Forces and potentials from energy bounds for ¹Σg⁺, ³Σu⁺ and ¹Σu⁺ in two electrons on two charges 5/4 at R = 3 bohr

Two electrons move in the continuum around fixed point charges: X(1) and X(2) are a distance R apart, where R = 3. In atomic units Ĥ = h₁ + h₂ + 1/r₁₂, with h = −∇²/2 − (5/4)/r_X(1) − (5/4)/r_X(2). Energies omit the Coulomb energy among the centres, (25/16)/3 ≈ 0.521. The point group is D∞h, of whose rotations about the z axis only multiples of 45° are used to sort the states. In each of the sectors ¹Σg⁺ (totally symmetric), ³Σu⁺ (transforming like z) and ¹Σu⁺, the levels are E₀ ≤ E₁ ≤ …, with each multiplet counted once. What does an enclosure of E₀ prove about the exact state?

Bounds are rounded outwards (lower ones and ρ down, upper ones up), and the factor 2λ + 2c − s is rounded up. Relative widths come from the printed numbers.

Certified lower bounds on the levels of h include −1.2814 (1σg), −1.0926 (1σu), −0.4615 (2σg) and −0.3866 (2σu). Their sums bound the levels of Ĥ, as the repulsion is positive. Bazley's projection, 1/r₁₂ ≥ (Q r₁₂ Q)⁻¹ with Q spanned by the pairs of 36 orbitals, restores part of it:

sector | some low configurations without repulsion | Bazley's E₀ ≥ | Bazley's E₁ ≥
¹Σg⁺ | (1σg)² −2.5628, (1σu)² −2.1852, 1σg 2σg −1.7429 | −2.1142 | −1.6586
³Σu⁺ | 1σg 1σu −2.3740, 1σg 2σu −1.6680, 1σu 2σg −1.5541 | −2.0469 | −1.4653
¹Σu⁺ | 1σg 1σu −2.3740, 1σg 2σu −1.6680, 1σu 2σg −1.5541 | −1.7348 | −1.4587

A normalized ψ of K correlated Gaussians has λ = ⟨Ĥ⟩ and r = (Ĥ − λ)ψ. Even with half its kinetic energy, h is certified to stay above −2.2. So with T the electrons' kinetic energy and any s > 0, Ĥ + c ≥ (T + s)/2 for c = 4.4 + s/2. Given ρ ≤ E₁ and μ ≥ ⟨r|(Ĥ + c)⁻¹|r⟩, the weighted Temple inequality bounds λ − E₀ by ε = μ(ρ + c)/(ρ − λ). Where Bazley's bound on E₀ is closer, ε is the distance to that. The part χ of ψ orthogonal to the exact state lies above ρ and has ⟨χ|Ĥ − E₀|χ⟩ ≤ ε, so ‖χ‖² ≤ b = ε/(ρ − λ) and ⟨χ|T|χ⟩ ≤ τ = 2ε + (2λ + 2c − s)b. By hydrogen's inequality ⟨χ|1/r|χ⟩ ≤ ‖χ‖‖∇χ‖, its 1/r₁₂ is at most √(bτ), and its Σ1/r over both electrons twice that. For an operator A ≥ 0, √⟨A⟩ obeys the triangle inequality, so the exact mean lies between the two values (√⟨ψ|A|ψ⟩ ± √⟨χ|A|χ⟩)², once the larger is divided by 1 − b. Each step is rounded outwards, with μ covering the rounding of λ, and each ± has one more unit in its last digit for the rounding of the root before it.

¹Σg⁺ has ρ = −1.659, s = 1 and c = 4.9. Some smaller bases give:

K | λ | μ | ε | b | τ | √(T in ψ) ± √τ | exact T
16 | −2.10571 | 0.00108 | 0.00784 | 0.0176 | 0.0965 | 1.184 ± 0.312 | [0.7, 2.3]
32 | −2.106080 | 0.000110 | 0.000798 | 0.00179 | 0.00982 | 1.1843 ± 0.0992 | [1.17, 1.66]
64 | −2.1061180 | 6.59×10⁻⁶ | 0.0000478 | 0.000107 | 0.000587 | 1.1843 ± 0.0244 | [1.34, 1.47]

At K = 128 (13 s), λ = −2.10612016 and μ = 6.05×10⁻⁷. Rounding up, ε = 0.00000439, b = 0.00000439/0.44712016 = 9.82×10⁻⁶, τ = 2·0.00000439 + 4.59·9.82×10⁻⁶ = 5.39×10⁻⁵ and √(bτ) = 2.31×10⁻⁵.

A | mean in ψ | its root ± √(bound in χ) | exact mean | relative width
T | 1.402507 | 1.18427 ± 0.00736 | [1.385, 1.420] | 2.5%
1/r₁₂ | 0.374260 | 0.61177 ± 0.00482 | [0.368, 0.381] | 3.5%
Σ1/r_X(1) | 1.553155 | 1.24626 ± 0.00681 | [1.536, 1.571] | 2.3%

³Σu⁺ has ρ = −1.466, s = 1 and c = 4.9. Some smaller bases give:

K | λ | μ | ε | b | τ | √(T in ψ) ± √τ | exact T
16 | −2.04278 | 0.000679 | 0.00405 | 0.00703 | 0.0413 | 1.284 ± 0.205 | [1.1, 2.3]
32 | −2.043039 | 3.93×10⁻⁵ | 0.000234 | 0.000406 | 0.00239 | 1.2844 ± 0.0490 | [1.52, 1.78]
64 | −2.0430541 | 2.35×10⁻⁶ | 0.0000140 | 2.43×10⁻⁵ | 0.000143 | 1.2844 ± 0.0121 | [1.618, 1.681]

At K = 128 (14 s), λ = −2.04305491 and μ = 2.67×10⁻⁷. Rounding up, ε = 0.00000159, b = 0.00000159/0.57705491 = 2.76×10⁻⁶, τ = 2·0.00000159 + 4.72·2.76×10⁻⁶ = 1.63×10⁻⁵ and √(bτ) = 6.71×10⁻⁶.

A | mean in ψ | its root ± √(bound in χ) | exact mean | relative width
T | 1.649701 | 1.28441 ± 0.00405 | [1.639, 1.661] | 1.3%
1/r₁₂ | 0.318406 | 0.56427 ± 0.00261 | [0.3154, 0.3214] | 1.9%
Σ1/r_X(1) | 1.604465 | 1.26667 ± 0.00368 | [1.595, 1.614] | 1.2%

¹Σu⁺ has ρ = −1.459, s = 1 and c = 4.9. Some smaller bases give:

K | λ | μ | ε | b | τ | √(T in ψ) ± √τ | exact T
32 | −1.70049 | 0.000271 | 0.00387 | 0.0161 | 0.0947 | 1.076 ± 0.309 | [0.5, 2.0]
64 | −1.700597 | 1.90×10⁻⁵ | 0.000271 | 0.00113 | 0.00665 | 1.0760 ± 0.0817 | [0.98, 1.35]
128 | −1.7006040 | 2.03×10⁻⁶ | 0.0000290 | 0.000121 | 0.000712 | 1.0760 ± 0.0268 | [1.10, 1.22]

At K = 256 (51 s), λ = −1.70060458 and μ = 3.51×10⁻⁷. Rounding up, ε = 0.00000500, b = 0.00000500/0.24160458 = 2.07×10⁻⁵, τ = 2·0.00000500 + 5.40·2.07×10⁻⁵ = 0.000122 and √(bτ) = 5.03×10⁻⁵.

A | mean in ψ | its root ± √(bound in χ) | exact mean | relative width
T | 1.15782 | 1.0760 ± 0.0112 | [1.133, 1.183] | 4.3%
1/r₁₂ | 0.542303 | 0.73641 ± 0.00711 | [0.531, 0.553] | 4.1%
Σ1/r_X(1) | 1.36029 | 1.1663 ± 0.0102 | [1.336, 1.385] | 3.6%

The total energy E is E₀ ∈ [λ − ε, λ] plus the centres' own [0.5208, 0.5209]. The virial theorem gives the force on a uniform stretch, −R dE/dR = E + ⟨T⟩:

state | E | E + ⟨T⟩ | dE/dR | the frame tends to
¹Σg⁺ | [−1.5854, −1.5852] | [−0.2004, −0.1652] | [0.055, 0.067] | shrink
³Σu⁺ | [−1.5223, −1.5221] | [0.1167, 0.1389] | [−0.0463, −0.0389] | expand
¹Σu⁺ | [−1.1799, −1.1797] | [−0.0469, 0.0033] | [−0.002, 0.016] | undecided

The exact means are ordered as follows.
T: ¹Σu⁺ < ¹Σg⁺ < ³Σu⁺
1/r₁₂: ³Σu⁺ < ¹Σg⁺ < ¹Σu⁺
Σ1/r_X(1): ¹Σu⁺ < ¹Σg⁺ < ³Σu⁺